Ground-state bootstrap of a soft mode with two components

On the whole of ℝ², with ħ = 1, H = ½(p_x² + p_y²) + V and
  V = 3(x² + y²) − 0.1(x² + y²)² − 2x²y² + 0.5(x² + y²)³ − (x³ − 3xy²) − x.
Bound the ground energy E₀ on both sides.

Bounds, including derived ones, are rounded outwards (lower ones down, upper ones up). Widths and growth factors come from the printed numbers, and keep two significant digits.

Expanded, V = 0.5x⁶ + 1.5x⁴y² + 1.5x²y⁴ + 0.5y⁶ − 0.1x⁴ − 2.2x²y² − 0.1y⁴ − x³ + 3xy² + 3x² + 3y² − x. The ground state is invariant under y → −y. The partial derivatives of V are
  V_x = 3x⁵ + 6x³y² + 3xy⁴ − 0.4x³ − 4.4xy² − 3x² + 3y² + 6x − 1
  V_y = 3x⁴y + 6x²y³ + 3y⁵ − 4.4x²y − 0.4y³ + 6xy + 6y
Stationarity, ⟨[H, O]⟩ = 0, gives
  O = xp_x: ⟨p_x²⟩ = 3⟨x⁶⟩ + 6⟨x⁴y²⟩ + 3⟨x²y⁴⟩ − 0.4⟨x⁴⟩ − 4.4⟨x²y²⟩ − 3⟨x³⟩ + 3⟨xy²⟩ + 6⟨x²⟩ − ⟨x⟩
  O = yp_y: ⟨p_y²⟩ = 3⟨x⁴y²⟩ + 6⟨x²y⁴⟩ + 3⟨y⁶⟩ − 4.4⟨x²y²⟩ − 0.4⟨y⁴⟩ + 6⟨xy²⟩ + 6⟨y²⟩
  O = p_x: 3⟨x⁵⟩ + 6⟨x³y²⟩ + 3⟨xy⁴⟩ − 0.4⟨x³⟩ − 4.4⟨xy²⟩ − 3⟨x²⟩ + 3⟨y²⟩ + 6⟨x⟩ − 1 = 0
So E₀ = ⟨ε⟩, with ε = 2x⁶ + 6x⁴y² + 6x²y⁴ + 2y⁶ − 0.3x⁴ − 6.6x²y² − 0.3y⁴ − 2.5x³ + 7.5xy² + 6x² + 6y² − 1.5x.

Every state has ⟨O†O⟩ ≥ 0, and the ground state also has ⟨O†[H, O]⟩ ≥ 0, as O cannot lower its energy. For O = ∂_x + W, with a polynomial W, these are ⟨P⟩ ≥ 0 and ⟨N⟩ ≥ 0, where
  P = xV_x + W² − W_x, N = ½V_xx − 2WV_x + 0.5|∇W|², and likewise in the other variables.

From below:
  O = ∂_x − 0.4 + 2.4x − 0.3x² + 0.4y² + 0.3x³ − 0.1xy²: P₁ = 3.09x⁶ + 5.94x⁴y² + 3.01x²y⁴ − 0.18x⁵ + 0.3x³y² − 0.08xy⁴ + 1.13x⁴ − 5.12x²y² + 0.16y⁴ − 4.68x³ + 5xy² + 11.1x² − 0.22y² − 2.32x − 2.24
  O = ∂_y + 2.5y + 0.8xy − 0.2x²y + 0.2y³: P₂ = 3.04x⁴y² + 5.92x²y⁴ + 3.04y⁶ − 0.32x³y² + 0.32xy⁴ − 4.76x²y² + 0.6y⁴ + 10xy² + 0.2x² + 11.65y² − 0.8x − 2.5
  ε − 0.494P₁ − 0.504P₂ + 0.004V_x = 0.47354x⁶ + 1.53348x⁴y² + 1.52938x²y⁴ + 0.46784y⁶ + 0.10092x⁵ + 0.03708x³y² − 0.10976xy⁴ − 0.85822x⁴ − 1.67168x²y² − 0.68144y⁴ − 0.18968x³ − 0.0276xy² + 0.4038x² + 0.24908y² + 0.07328x + 2.36256
This equals 2.355 + Σ vᵀGv, where the positive pivots of G's Gaussian elimination show that it is a sum of squares:
  v = (xy², x³, x², x, 1), G = [0.79938, 0.60074, 0.08184, −0.57624, −0.0536; 0.60074, 0.47354, 0.05046, −0.441, −0.0368; 0.08184, 0.05046, 0.02378, −0.05804, −0.00925; −0.57624, −0.441, −0.05804, 0.4223, 0.03664; −0.0536, −0.0368, −0.00925, 0.03664, 0.00756], pivots ≈ 0.80, 0.022, 0.0099, 0.0031, 0.0024
  v = (y³, x²y, xy, y), G = [0.46784, 0.365, −0.05488, −0.34072; 0.365, 0.332, −0.0633, −0.269; −0.05488, −0.0633, 0.0188, 0.0398; −0.34072, −0.269, 0.0398, 0.24908], pivots ≈ 0.47, 0.047, 0.0035, 3.9×10⁻⁵
Hence E₀ ≥ 2.355.

From above:
  O = ∂_x + 3x + 0.2y² + 0.3xy²: N₃ = −1.8x⁶y² − 3.6x⁴y⁴ − 1.8x²y⁶ − 1.2x⁵y² − 2.4x³y⁴ − 1.2xy⁶ − 18x⁶ − 35.76x⁴y² − 15.36x²y⁴ + 1.96x³y² − 0.04xy⁴ + 9.9x⁴ + 33.18x²y² + 0.345y⁴ + 18x³ − 19.56xy² − 36.6x² − 0.82y² + 3x + 7.5
  O = ∂_y + 3.3y − 0.2xy − 0.3x²y: N₄ = 1.8x⁶y² + 3.6x⁴y⁴ + 1.8x²y⁶ + 1.2x⁵y² + 2.4x³y⁴ + 1.2xy⁶ − 22.44x⁴y² − 39.84x²y⁴ − 19.8y⁶ + 1.84x³y² − 0.16xy⁴ + 1.545x⁴ + 44.22x²y² + 10.14y⁴ + 0.06x³ − 37.08xy² − 3.17x² − 40.18y² + 2.34x + 8.445
  −ε − 0.2N₃ − 0.2N₄ − 0.17V_x = 1.6x⁶ + 5.64x⁴y² + 5.04x²y⁴ + 1.96y⁶ − 0.51x⁵ − 1.78x³y² − 0.47xy⁴ − 1.989x⁴ − 8.88x²y² − 1.797y⁴ − 1.044x³ + 4.576xy² + 2.464x² + 1.69y² − 0.588x − 3.019
This equals −3.14 + Σ vᵀGv:
  v = (xy², x³, y², x², x, 1), G = [1.14, 0.445, −0.235, 0.065, −0.759, 0.213; 0.445, 1.6, −0.955, −0.255, −1.59, 0.27; −0.235, −0.955, 1.983, −1.011, 2.075, −0.18; 0.065, −0.255, −1.011, 1.191, −0.792, −0.084; −0.759, −1.59, 2.075, −0.792, 2.632, −0.294; 0.213, 0.27, −0.18, −0.084, −0.294, 0.121], pivots ≈ 1.1, 1.4, 1.4, 0.17, 0.015, 0.018
  v = (y³, x²y, y), G = [1.96, 1.95, −1.89; 1.95, 4.75, −2.67; −1.89, −2.67, 2.05], pivots ≈ 2.0, 2.8, 0.0056
Hence E₀ ≤ 3.14.

Give weight 1 to x and y and weight 3 to each momentum. Both conditions, for all O up to a total weight, and stationarity, for products of two such O, form a semidefinite program in the moments. Its least and greatest ⟨H⟩ bound E₀, and its duals are checked exactly. The width between the bounds is relative to the zero-point energy, E₀ − min V ≈ 2.51.

constraints | free moments | lower | upper | width | seconds
⟨V⟩ with position moments only | 15 | −0.0888 | none | — | 0.01
weight 3, without ⟨O†[H, O]⟩ ≥ 0 | 14 | 2.363 | none | — | 0.02
weight 3 (12 operators) | 19 | 2.363 | 2.81 | 0.18 | 0.04
weight 4 (21 operators) | 34 | 2.4115 | 2.446 | 0.014 | 0.08
weight 5 (33 operators) | 52 | 2.42118 | 2.4228 | 6.5×10⁻⁴ | 0.2
weight 6 (51 operators) | 70 | 2.4214404 | 2.421485 | 1.8×10⁻⁵ | 0.8
weight 7 (75 operators) | 97 | 2.42144940 | 2.42144956 | 6.4×10⁻⁸ | 3

Trial states give E₀ ≤ 2.436 (Hartree product) and E₀ ≤ 2.42144942 (44 oscillator states a variable). The bootstrap's upper bound passes the first at weight 5.

With constraints left out at weight 5, each bound's distance from the opposite end of the best interval, [2.42144940, 2.42144942], grows by the factor in brackets:

restriction | lower | upper
momenta appear in no product | 2.4171 (×16) | 2.70 (×210)
no O above weight 3 mixes variables | 2.407 (×54) | 2.466 (×33)
⟨O†O⟩ only without momenta | 1.98 (×1600) | 2.58 (×120)
no O of weight 5 acts on x | 2.4164 (×19) | 2.439 (×13)
no O of weight 5 acts on y | 2.4153 (×23) | 2.439 (×13)

The same constraints bound other means. The further columns are uncertified.

mean of | certified at weight 5 | a loose optimum at weight 3, without ⟨O†[H, O]⟩ ≥ 0 | Hartree product state
x | [0.14584, 0.14657] | 0.16 | 0.15
x² | [0.21657, 0.21713] | 0.23 | 0.21
y² | [0.18070, 0.18110] | 0.19 | 0.18
x²y² | [0.03669, 0.03698] | 0.042 | 0.038
x⁴ | [0.13384, 0.13453] | 0.16 | 0.13
p_x² | [1.2966, 1.2983] | 1.23 | 1.31

The covariance of x² and y² is in [−0.00264, −0.00215], so they are anticorrelated. O = y − 0.25xy − 0.05y³ has zero mean, ⟨O[H, O]⟩ ≤ 0.4506 and ⟨O²⟩ ≥ 0.1648, so E₁ − E₀ ≤ 2.735 (diagonalization gives 2.540). The variance of x is at least 0.195, so the dipole sum rule makes its polarizability at least 4 × 0.195² ≥ 0.152.